Diffusion coefficient of a lattice gas whose particles have two internal states

Each site of an infinite chain is empty (0) or holds one particle, in state X or Y. Strings of adjacent sites change at these rates:
X0 ⇌ 0X: 4 both ways
Y0 ⇌ 0Y: 1 both ways
X0 ⇌ 0Y: 1/4 both ways
0X ⇌ Y0: 1/4 both ways
In equilibrium the sites are independent, and 0, X, Y have probabilities 1/5, 2/5, 2/5. Particles are conserved, so there is no gap: if nothing else is conserved, hydrodynamics predicts that a wave of small wave number k relaxes at the rate Dk². Bound the Green–Kubo coefficient D.

Bounds are rounded outwards (lower ones down, upper ones up). Percentages come from the printed bounds, and the one after “at least” is rounded down.

The density is 4/5, and the particle number's variance per site is χ = 4/25. By the Varadhan–Spohn formula, Dχ is the infimum of ΣPc(d + δG)². The sum is over the forward moves, of probability P, rate c and particle displacement d, and δG is the change in any weighted count G of local patterns. G = 0 gives Dχ ≤ (2/25)(4) + (2/25) + (2/25)(1/4) + (2/25)(1/4) = 11/25, so D ≤ 11/4.

Upper bounds. Let N count a pattern, with * for any site. Scaling one count optimally removes b²/A, where b = ΣPc·d·δG and A = ΣPc·δG². For G = N(XY) − N(YX), the flux Pc splits by (d, δG) as (−1, −1): 3/625, (−1, 0): 13/1250, (−1, 1): 3/625, (1, −2): 8/625, (1, −1): 27/625, (1, 0): 193/1250, (1, 1): 99/625, (1, 2): 32/625. The distinct gains from a pattern of up to 3 sites that contains no 0, alone or less its mirror image:
G | b | A | D ≤
N(XY) | 12/125 | 106/625 | 2.411
N(XXY) | 24/625 | 0.06938 | 2.618
N(XY) − N(YX) | 24/125 | 292/625 | 2.257
N(XXY) − N(YXX) | 48/625 | 0.1592 | 2.519
Together, N(XY) − N(YX), N(X*Y) − N(Y*X) and N(XYY) − N(YYX) have A = [[7300,−3200,2420], [−3200,6600,540], [2420,540,2488]]/15625 and b = (24/125, 0, 48/625). The weights −A⁻¹b = (−0.600, −0.305, 0.167) remove b·A⁻¹b, and give D ≤ 2.111.

Lower bounds. Take other reversible rates a, of either sign, on the same moves, such that forward minus backward rates in a window equal h(window less its last site) − h(window less its first). Then ΣPa·δG = 0 for every G, and Cauchy–Schwarz gives Dχ ≥ (ΣPad)²/Σ(Pa²/c).
With each rule padded to 2 sites, take a = 6 for X0→0X, 6 for Y0→0Y, 1 for X0→0Y, −1 for 0X→Y0. Then h = 7[X] + 7[Y], where brackets test a pattern. So Dχ ≥ (28/25)²/(106/25), and D ≥ 98/53.
With each rule padded to 4 sites, take a = 25 for 0X00→00X0, 22 for 0X0X→00XX, 22 for 0X0Y→00XY, 22 for XX00→X0X0, 19 for XX0X→X0XX, 19 for XX0Y→X0XY, 22 for YX00→Y0X0, 19 for YX0X→Y0XX, 19 for YX0Y→Y0XY, 17 for 0Y00→00Y0, 18 for 0Y0X→00YX, 18 for 0Y0Y→00YY, 18 for XY00→X0Y0, 19 for XY0X→X0YX, 19 for XY0Y→X0YY, 18 for YY00→Y0Y0, 19 for YY0X→Y0YX, 19 for YY0Y→Y0YY, 3 for 0X00→00Y0, 5 for 0X0X→00YX, 5 for 0X0Y→00YY, 1 for XX00→X0Y0, 3 for XX0X→X0YX, 3 for XX0Y→X0YY, 1 for YX00→Y0Y0, 3 for YX0X→Y0YX, 3 for YX0Y→Y0YY, −3 for 00X0→0Y00, −1 for 00XX→0Y0X, −1 for 00XY→0Y0Y, −5 for X0X0→XY00, −3 for X0XX→XY0X, −3 for X0XY→XY0Y, −5 for Y0X0→YY00, −3 for Y0XX→YY0X, −3 for Y0XY→YY0Y. Then h = 28[*X*] − 5[*XX] − 5[*XY] + 20[*Y*] + 3[*YX] + 3[*YY] + [X*X] + [X*Y] − 5[XX*] + 4[XXX] + 4[XXY] + 3[XY*] − 4[XYX] − 4[XYY] + [Y*X] + [Y*Y] − 5[YX*] + 4[YXX] + 4[YXY] + 3[YY*] − 4[YYX] − 4[YYY]. So Dχ ≥ (448/125)²/(85/2), and D ≥ 1.888.

Optimizing over all patterns, or all such rates, within a window:
sites | independent choices of a | D ≥ | D ≤ | seconds
2 | 2 | 1.850 | 2.257 | <0.01
3 | 4 | 1.850 | 2.111 | 0.01
4 | 13 | 1.889 | 2.048 | 0.1
5 | 35 | 1.890 | 2.017 | 0.8
6 | 110 | 1.916 | – | 0.6

So 1.916 ≤ D ≤ 2.017, a width of 5.0% of the upper bound. The uncorrelated estimate G = 0 is too high by at least 36%. With the same rates at other densities (a on 5 sites, G on 4):
density | bound from G = 0 | D ≥ | D ≤
4/13 | 2.750 | 2.133 | 2.360
4/7 | 2.750 | 1.964 | 2.163
12/13 | 2.750 | 1.863 | 2.000
36/37 | 2.750 | 1.854 | 1.982